Temple's inequality by Wick ordering in three dimensions

(a) A particle in three dimensions has H = −∇² + V with V = x⁴/2 + 2x²y² − x²z²/4 + y⁴/2 + z⁴/10 + y² + 4z² (ħ²/2m = 1). E₀ is its lowest energy. Enclose E₀ from the mean and variance of H in a Gaussian.
(b) As in (a), with V = x⁴ + 2x²y² − x²z²/4 + y⁴/2 + z⁴/10 + y² + 4z².
(c) As in (a), with V = 2x⁴ + 2x²y² − x²z²/4 + y⁴/2 + z⁴/10 + y² + 4z².

Bounds are rounded outwards (lower ones down, upper ones up), and energy variances are rounded up. Gaps and percentages come from the rounded numbers as printed.

(a) The ground state is unchanged by every reversal of coordinates that keeps V; let E₁ be the next such level. With V₀ = 16x²/9 + 25y²/9 + 25z²/9,
  V − V₀ = (1/2)(x² + 2y²/3 − z²/4 − 16/9)² + (5/18)(y² − 3z²/10 − 16/15)² + (7/160)(z² − 16/21)² + 4x²y²/3 + y²z²/3 + 2z²/3 − 1816/945
V₀'s first such excited state is the one that grows as x² times its Gaussian, at 4/3 + 5/3 + 5/3 + 8/3 + 8/3 = 10, so E₁ ≥ 10 − 1816/945 > 8 = ρ. If E₁ ≥ ρ, then (H − E₀)(H − ρ) ≥ 0, so a state of mean energy η < ρ and variance σ² gives Temple's bounds η − σ²/(ρ − η) ≤ E₀ ≤ η.

If a Gaussian φ² gives x the variance α, the Wick powers :x²: = x² − α, :x³: = x³ − 3αx and :x⁴: = x⁴ − 6αx² + 3α² are orthogonal, with ⟨(:xⁿ:)²⟩ = n!αⁿ. Mixed powers are their products. In them, the constant term of Hφ/φ is η and the rest gives σ².

Take φ = e^(−x²/2 − y² − z²), with variances (1/2, 1/4, 1/4). Then
  Hφ/φ = x⁴/2 + 2x²y² − x²z²/4 + y⁴/2 + z⁴/10 − x² − 3y² + 5
    = (1/2):x⁴: + 2:x²y²: − (1/4):x²z²: + (1/2):y⁴: + (1/10):z⁴: + (15/16):x²: − (5/4):y²: + (1/40):z²: + 713/160
  σ² = (1/2)²(3/2) + 2²(1/16) + (1/4)²(1/16) + (1/2)²(3/32) + (1/10)²(3/32) + (15/16)²(1/2) + (5/4)²(1/8) + (1/40)²(1/8) ≤ 1.29
with 34% of that from :x²:. So η = 713/160 and E₀ ≥ 713/160 − 1.29/(8 − 713/160) > 4.092.

Take φ = e^(−2x²/3 − 5y²/6 − z²), with variances (3/8, 3/10, 1/4). Then
  Hφ/φ = x⁴/2 + 2x²y² − x²z²/4 + y⁴/2 + z⁴/10 − 16x²/9 − 16y²/9 + 5
    = (1/2):x⁴: + 2:x²y²: − (1/4):x²z²: + (1/2):y⁴: + (1/10):z⁴: − (83/720):x²: − (23/180):y²: + (9/160):z²: + 3493/800
  σ² = (1/2)²(243/512) + 2²(81/1600) + (1/4)²(9/256) + (1/2)²(243/1250) + (1/10)²(3/32) + (83/720)²(9/32) + (23/180)²(9/50) + (9/160)²(1/8) ≤ 0.38
with 53% of that from :x²y²:. So η = 3493/800 and E₀ ≥ 3493/800 − 0.38/(8 − 3493/800) > 4.261.

So 4.261 ≤ E₀ ≤ 4.367, a gap of 2.4% of the zero-point energy. Numerically (uncertified) E₀ ≈ 4.3391. On the same scale the lower bounds 4.092 and 4.261 miss it by 5.7% and 1.8%, and the upper bounds 4.457 and 4.367 by 2.7% and 0.64%.

(b) With V₀ = 9x²/4 + 9y²/4 + 4z²,
  V − V₀ = (x² + y²/2 − z²/8 − 9/8)² + (1/4)(y² + z²/4 − 1/4)² + (11/160)(z² − 20/11)² + x²y² − 531/352
V₀'s first such excited state is the one that grows as x² times its Gaussian, at 3/2 + 3/2 + 2 + 3 + 3 = 11, so E₁ ≥ 11 − 531/352 > 47/5 = ρ.

Take φ = e^(−x² − y² − z²), with variances (1/4, 1/4, 1/4). Then
  Hφ/φ = x⁴ + 2x²y² − x²z²/4 + y⁴/2 + z⁴/10 − 4x² − 3y² + 6
    = :x⁴: + 2:x²y²: − (1/4):x²z²: + (1/2):y⁴: + (1/10):z⁴: − (33/16):x²: − (7/4):y²: + (7/80):z²: + 1491/320
  σ² = (3/32) + 2²(1/64) + (1/4)²(1/64) + (1/2)²(3/32) + (1/10)²(3/32) + (33/16)²(1/8) + (7/4)²(1/8) + (7/80)²(1/8) ≤ 1.1
with 48% of that from :x²:. So η = 1491/320 and E₀ ≥ 1491/320 − 1.1/(47/5 − 1491/320) > 4.427.

Take φ = e^(−5x²/6 − 5y²/6 − z²), with variances (3/10, 3/10, 1/4). Then
  Hφ/φ = x⁴ + 2x²y² − x²z²/4 + y⁴/2 + z⁴/10 − 25x²/9 − 16y²/9 + 16/3
    = :x⁴: + 2:x²y²: − (1/4):x²z²: + (1/2):y⁴: + (1/10):z⁴: − (317/720):x²: − (5/18):y²: + (3/40):z²: + 2731/600
  σ² = (243/1250) + 2²(81/2500) + (1/4)²(9/400) + (1/2)²(243/1250) + (1/10)²(3/32) + (317/720)²(9/50) + (5/18)²(9/50) + (3/40)²(1/8) ≤ 0.425
with 46% of that from :x⁴:. So η = 2731/600 and E₀ ≥ 2731/600 − 0.425/(47/5 − 2731/600) > 4.464.

So 4.464 ≤ E₀ ≤ 4.552, a gap of 1.9% of the zero-point energy. Numerically (uncertified) E₀ ≈ 4.5188. On the same scale the lower bounds 4.427 and 4.464 miss it by 2.0% and 1.2%, and the upper bounds 4.660 and 4.552 by 3.1% and 0.73%.

(c) With V₀ = 9x²/4 + 9y²/4 + 4z²,
  V − V₀ = 2(x² + 3y²/8 − z²/16 − 9/16)² + (7/32)(y² + 3z²/14 − 13/14)² + (23/280)(z² − 15/46)² + x²y²/2 − 611/736
V₀'s first such excited state is the one that grows as x² times its Gaussian, at 3/2 + 3/2 + 2 + 3 + 3 = 11, so E₁ ≥ 11 − 611/736 > 101/10 = ρ.

Take φ = e^(−x² − y² − z²), with variances (1/4, 1/4, 1/4). Then
  Hφ/φ = 2x⁴ + 2x²y² − x²z²/4 + y⁴/2 + z⁴/10 − 4x² − 3y² + 6
    = 2:x⁴: + 2:x²y²: − (1/4):x²z²: + (1/2):y⁴: + (1/10):z⁴: − (9/16):x²: − (7/4):y²: + (7/80):z²: + 1551/320
  σ² = 2²(3/32) + 2²(1/64) + (1/4)²(1/64) + (1/2)²(3/32) + (1/10)²(3/32) + (9/16)²(1/8) + (7/4)²(1/8) + (7/80)²(1/8) ≤ 0.887
with 43% of that from :y²:. So η = 1551/320 and E₀ ≥ 1551/320 − 0.887/(101/10 − 1551/320) > 4.678.

Take φ = e^(−x² − 3y²/4 − z²), with variances (1/4, 1/3, 1/4). Then
  Hφ/φ = 2x⁴ + 2x²y² − x²z²/4 + y⁴/2 + z⁴/10 − 4x² − 5y²/4 + 11/2
    = 2:x⁴: + 2:x²y²: − (1/4):x²z²: + (1/2):y⁴: + (1/10):z⁴: − (19/48):x²: + (1/4):y²: + (7/80):z²: + 4603/960
  σ² = 2²(3/32) + 2²(1/36) + (1/4)²(1/64) + (1/2)²(8/27) + (1/10)²(3/32) + (19/48)²(1/8) + (1/4)²(2/9) + (7/80)²(1/8) ≤ 0.597
with 63% of that from :x⁴:. So η = 4603/960 and E₀ ≥ 4603/960 − 0.597/(101/10 − 4603/960) > 4.682.

So 4.682 ≤ E₀ ≤ 4.795, a gap of 2.4% of the zero-point energy. Numerically (uncertified) E₀ ≈ 4.7601. On the same scale the lower bounds 4.678 and 4.682 miss it by 1.7% and 1.6%, and the upper bounds 4.847 and 4.795 by 1.8% and 0.73%.